Weighted clusters for the spin-1 bilinear-biquadratic model on the pendant-spin square-octagon lattice, J = (1, 1, 1), b = 1.5

Spins 1 sit on the infinite square-octagon lattice with one extra site hanging from every site. Its 2D cell has eight sites (A1 to A4, B1 to B4), and A3(0,−1) is A3 shifted by (0,−1) cells. Each cell's ten bonds form three symmetry classes:
class 1, J₁ = 1: A1–A2, A1–A4, A2–A3, A3–A4 (making squares)
class 2, J₂ = 1: A1–A3(0,−1), A2–A4(−1,0) (making dimers)
class 3, J₃ = 1: A1–B1, A2–B2, A3–B3, A4–B4 (to the pendant sites, making dimers)
H = Σ J [Sᵢ·Sⱼ + b (Sᵢ·Sⱼ)²] counts each bond once, with b = 1.5 and ħ = 1. Bound the ground-state energy per site, e.

Bounds are rounded outwards (lower ones down, upper ones up), and a tiny safety margin can shift even round values. Unless stated otherwise, gaps and percentages come from the printed numbers.

Let c₁, c₂, c₃ be the means of ⟨S·S⟩ over each class and q₁, q₂, q₃ those of ⟨(S·S)²⟩ over each class. Then e = 0.5 c₁ + 0.25 c₂ + 0.5 c₃ + 0.75 q₁ + 0.375 q₂ + 0.75 q₃. One bond has S·S = −2, −1, 1 at total spin 0, 1, 2, with levels 4, 0.5, 2.5. Term by term, e ≥ (5/4) × 0.5 = 0.6250.

Any state bounds e from above. These repeat a unit along the given cell vectors, perhaps with commuting or disjoint gates on top, so that interval arithmetic can evaluate them on the infinite lattice.
optimized unit | repeated by | e ≤
16 unentangled spins | (1,0) (0,2) | 1.875 + 10⁻⁶
two 8-site clusters | (1,1) (1,−1) | 1.4056
two 8-site clusters joined by four 3-site gates | (1,1) (1,−1) | 1.3652

For Anderson's cluster bound, spread one cell's total couplings, 4 for c₁, 2 for c₂, 4 for c₃, 6 for q₁, 3 for q₂ and 6 for q₃, over the matching terms in a cluster, to make an operator W. Averaged over its symmetry copies, ⟨W⟩ = 8e in the ground state, so e ≥ λ/8 for its lowest eigenvalue λ. The weights can be tuned, and other terms added with weights that cancel over equivalent places, since neither changes that average. These are five of 27 clusters tried with tuned weights, each the best trade-off of bound and simplicity in its size range, except IV, picked as a weaker contrast:
I, A1 with its four neighbours: A1, A3(0,−1), B1, A2, A4
II, A1 with its four neighbours and one further site: A1, A3(0,−1), B1, B3(0,−1), A2, A4
III, A1 with its four neighbours and three further sites: A1, A3(0,−1), B1, B3(0,−1), A2, A4, B2, B4
IV, a class-2 bond with its six neighbours: A1, A3(0,−1), B1, B3(0,−1), A2, A4, A2(0,−1), A4(0,−1)
V, A1 with its four neighbours and five further sites: A1, A3(0,−1), B1, A2, A4, A3, B3(0,−1), B3, B2, B4

The table has certified lower bounds on e, with the number of free weights in brackets. The gap is from a row's best bound to the best trial state's energy, relative to 1.1348, that state's depth below the infinite-temperature energy 2.5.
cluster | sites | bonds by class | equal weights | tuned weights | added pair terms | added four-site terms | gap | seconds
I | 5 | 2+1+1 | 1.1249 | none free | none free | none free | 21% | <0.1
II | 6 | 2+1+2 | 1.1739 | 1.1787 (2) | 1.1789 (4) | none free | 16% | 0.2
III | 8 | 2+1+4 | 1.1627 | 1.2293 (4) | 1.2604 (8) | none free | 9.2% | 1
IV | 8 | 4+1+2 | 1.1954 | none free | none free | none free | 15% | <0.1
V | 10 | 4+1+5 | 1.1905 | 1.2513 (8) | 1.2802 (26) | not run | 7.5% | 36
On V, tuned weights close 35% of the gap from 1.1905 and added pair terms 17%.

Number the sites of V from 1 to 10. Each row's terms share its weight evenly.
for | terms | equal weight | mean in a ground state of that W | tuned weight
c₁ | 1–4, 1–5 | 2 | −0.240 | 3.2
c₁ | 4–6, 5–6 | 2 | −0.475 | 0.8
c₂ | 1–2 | 2 | −0.853 | 2
c₃ | 1–3 | 0.8 | −0.409 | 2
c₃ | 2–7 | 0.8 | −0.769 | 0.7
c₃ | 4–9, 5–10 | 1.6 | −0.851 | 1
c₃ | 6–8 | 0.8 | −0.708 | 0.3
q₁ | 1–4, 1–5 | 3 | 1.101 | 5
q₁ | 4–6, 5–6 | 3 | 1.046 | 1
q₂ | 1–2 | 3 | 1.004 | 3
q₃ | 1–3 | 1.2 | 1.032 | 3.1
q₃ | 2–7 | 1.2 | 1.008 | 1.4
q₃ | 4–9, 5–10 | 2.4 | 1.008 | 1.2
q₃ | 6–8 | 1.2 | 1.010 | 0.3
Equal weights let c₃ be −0.851 on 4–9 but −0.409 on the equivalent 1–3. Tuning gives these two terms the weights 0.50 and 2.0, and both means become −0.777 in a mixture of the tuned W's lowest states. For total Sᶻ = 0, 1, 2, 3, 4, W's lowest levels are 10.0103, 10.0103, 10.0163, 10.0647, 10.3999, and no other sector goes below the least of them. With these rounded weights, interval Cholesky factorization proves W ≥ 10.0103, so e ≥ 1.2512. The table's 1.2513 comes from a separate certificate, with the weights tuned to seven decimals.

That optimum still tells apart operators that the lattice makes equivalent. Added terms equalize the sets (a), (b) and (c) in turn, each the best of up to four tried, using seven of the 18 further free weights.
set | added terms | mean just before its turn | weight
(a) | S·S on 1–9, 1–10 | −0.002 | 0.78
(a) | S·S on 3–4, 3–5 | −0.209 | −0.66
(a) | S·S on 4–8, 5–8 | −0.012 | −0.02
(a) | S·S on 6–9, 6–10 | −0.208 | −0.1
(b) | S·S on 1–7 | −0.016 | 0.35
(b) | S·S on 2–3 | −0.350 | −0.35
(c) | (S·S)² on 1–9, 1–10 | 1.378 | 0.54
(c) | (S·S)² on 3–4, 3–5 | 1.208 | −0.53
(c) | (S·S)² on 4–8, 5–8 | 1.238 | 0.05
(c) | (S·S)² on 6–9, 6–10 | 1.182 | −0.06
The 14 earlier weights are now 3.52, 0.48, 2, 2.98, 0.5, 0.45, 0.07, 5.15, 0.85, 3, 4.62, 0.45, 0.81, 0.12. With this rounding, W ≥ 10.1662, so e ≥ 1.2707, a gain of 0.0195. With unrounded weights, the three steps bring 31%, 36% and 34% of the gain (101% in all, owing to rounding). The table's 1.2802 comes from a separate certificate, with all 26 free weights tuned to seven decimals.

The best lower bound is the table's entry for V with added pair terms, whose certificate isn't printed. So 1.2802 ≤ e ≤ 1.3652, which is 0.5098 to 0.5948 below the unentangled state's 1.875. Diagonalizing 8 sites with periods (1,0) (0,1) gives an uncertified 1.4569, which the upper bound rules out for the infinite lattice.
uncertified mean | optimum of cluster V | best trial state | difference × coefficient in e
c₁ | −0.3564 | −0.2983 | 0.0291
c₂ | −0.4647 | −0.2355 | 0.0573
c₃ | −0.7464 | −0.8135 | −0.0336
q₁ | 1.0639 | 1.0777 | 0.0104
q₂ | 1.0363 | 1.1066 | 0.0264
q₃ | 1.0151 | 1.0089 | −0.0047
The last column adds up to 0.0849, which differs from cluster V's gap of 0.0850 owing to rounding.

Retuning cluster III, without added terms, at other values of b gives these bounds, beside some of its uncertified means:
b | e ≥ | q₁ | q₂ | q₃
0 | −1.5884 | 2.17 | 2.17 | 2.58
0.5 | −0.2161 | 1.68 | 1.68 | 1.51
1 | 0.5714 | 1.15 | 1.15 | 1.05
2 | 1.8693 | 1.02 | 1.02 | 1.01
2.5 | 2.5030 | 1.01 | 1.01 | 1.01
3.5 | 3.7626 | 1.01 | 1.01 | 1.00
Used as a trial state at another b, the original ground state has energy e + (0.5 q₁ + 0.25 q₂ + 0.5 q₃)(b − 1.5), which can't be below that row's bound. Since e ≤ 1.3652, b = 0.5 gives 0.5 q₁ + 0.25 q₂ + 0.5 q₃ ≤ (−0.2161 − 1.3652)/(−1) ≤ 1.582.